Rydberg blockade on a king's graph with vacancies (9 atoms), at detuning Δ = −1

9 atoms sit on a square grid of spacing 1 (dots are empty):
  .  1  .  .
  2  3  4  5
  6  .  7  .
  8  .  9  .
A radius of 1.6 blockades 13 pairs: 1–2, 1–3, 1–4, 2–3, 2–6, 3–4, 3–6, 3–7, 4–5, 4–7, 5–7, 6–8, 7–9. No such pair may be doubly excited. In units of half the Rabi frequency, H = −Σ σˣᵢ − Δk on the allowed configurations, where k counts excited atoms and Δ = −1. Bound the lowest energy E₀.

Bounds, including those on Hψ/ψ, ⟨k⟩ and the cliques' levels, are rounded outwards (lower ones down, upper ones up). Widths come from the printed bounds.

Keeping the blockade only inside the cliques {1,2,3}, {4,5,7}, {6,8}, {9} enlarges the space, which can only lower the energy. Each clique is then a superatom whose drive grows as √size, with lowest level −(−1 + √(1 + 4×3))/2 > −1.303, −(−1 + √(1 + 4×2))/2 = −1 and −(−1 + √(1 + 4×1))/2 > −0.619, so E₀ ≥ −2×1.303 − 1 − 0.619 = −4.225.

Off-diagonal elements are ≤ 0, so E₀ ≥ min Hψ/ψ for any ψ > 0 (Barta). The N(k) configurations with k excitations leave at most F(k) atoms free to be excited. Take ψ = 0.5ᵏ. Then Hψ/ψ (last column) is lowest for an excited set that leaves the most free:
k | N | such a set | its free atoms | F | −k/0.5 + k − 0.5F ≥
0 | 1 | {} | {1…9} | 9 | −4.5
1 | 9 | {8} | {1…5,7,9} | 7 | −4.5
2 | 23 | {5,9} | {1,2,3,6,8} | 5 | −4.5
3 | 20 | {5,8,9} | {1,2,3} | 3 | −4.5
4 | 5 | {1,5,6,9} | {} | 0 | −4
So this ψ gives E₀ ≥ −4.50. From above, ψ = 0.45ᵏ weights the rows by N×0.2025ᵏ ≈ 1, 1.82, 0.943, 0.166, 0.00841. The unrounded weights give ⟨k⟩ ≥ 1.076, so E₀ ≤ −(−1 + 2/0.45)⟨k⟩ ≤ −3.70.

Now let ψ be any function of k. Barta gives E₀ ≥ −4.49 if every ratio r(k) = ψ(k+1)/ψ(k) has F(k)r(k) ≤ 4.49 + k − k/r(k−1). Rounding each down:
  r(0) = 4.49/9 → 0.4988
  r(1) = (4.49 + 1 − 1/0.4988)/7 → 0.4978
  r(2) = (4.49 + 2 − 2/0.4978)/5 → 0.4944
  r(3) = (4.49 + 3 − 3/0.4944)/3 → 0.474
and finally 4.49 + 4 − 4/0.474 ≈ 0.051 ≥ 0. This is a tridiagonal eigenproblem with squared off-diagonals (k+1)F(k) = 9, 14, 15, 12. Rayleigh's upper bound replaces F(k) by its mean (k+1)N(k+1)/N(k), giving 9, 2²×23/9 ≈ 10.2, 3²×20/23 ≈ 7.83, 4²×5/20 ≈ 4.00.

Or each excited atom brings its own factor:
atoms | neighbours | factor | true occupation ≈
8 | 8: {6} | 0.57 | 0.20
9 | 9: {7} | 0.62 | 0.22
5 | 5: {4,7} | 0.47 | 0.17
1 | 1: {2,3,4} | 0.46 | 0.12
2 | 2: {1,3,6} | 0.42 | 0.11
6 | 6: {2,3,8} | 0.46 | 0.09
4 | 4: {1,3,5,7} | 0.42 | 0.08
7 | 7: {3,4,5,9} | 0.36 | 0.06
3 | 3: {1,2,4,6,7} | 0.38 | 0.06
Of the 58 configurations, none is worse than the first of these three:
  none excited, all free: −2×0.46 − 2×0.42 − 0.38 − 0.47 − 0.36 − 0.57 − 0.62 ≥ −4.160
  {2,4,8} excited, {9} free: 3 − 2/0.42 − 1/0.57 − 0.62 ≥ −4.137
  {3,5,8} excited, {9} free: 3 − 1/0.38 − 1/0.47 − 1/0.57 − 0.62 ≥ −4.134
So E₀ ≥ −4.160, against −4.50 with one factor.

Barta's and Rayleigh's bounds, each optimized separately, with parameters counted after symmetry and widths relative to the 3.789 that driving provably gains:
  ψ(k), from the two tridiagonal eigenvalues (4 parameters): [−4.4885, −3.7166], 20%
  a factor per excited atom (9 parameters): [−4.1468, −3.7844], 9.6%
  × a function of k (12 parameters): [−3.9523, −3.7857], 4.4%
  × a factor per free atom (18 parameters): [−3.8064, −3.7889], 0.46%
  × pair factors at distance 2 in the blockade graph (27 parameters): [−3.7981, −3.7889], 0.24%
  eigenvector (all 58 configurations): [−3.7891, −3.7890]

Elsewhere ψ(k) gives [−2.03, −1.88] at Δ = −4, [−6.30, −5.02] at Δ = 0, [−11.70, −9.88] at Δ = 2 and [−80.60, −80.19] at Δ = 20. For large Δ the ends approach −4Δ − 12/Δ and −4Δ − 4.00/Δ.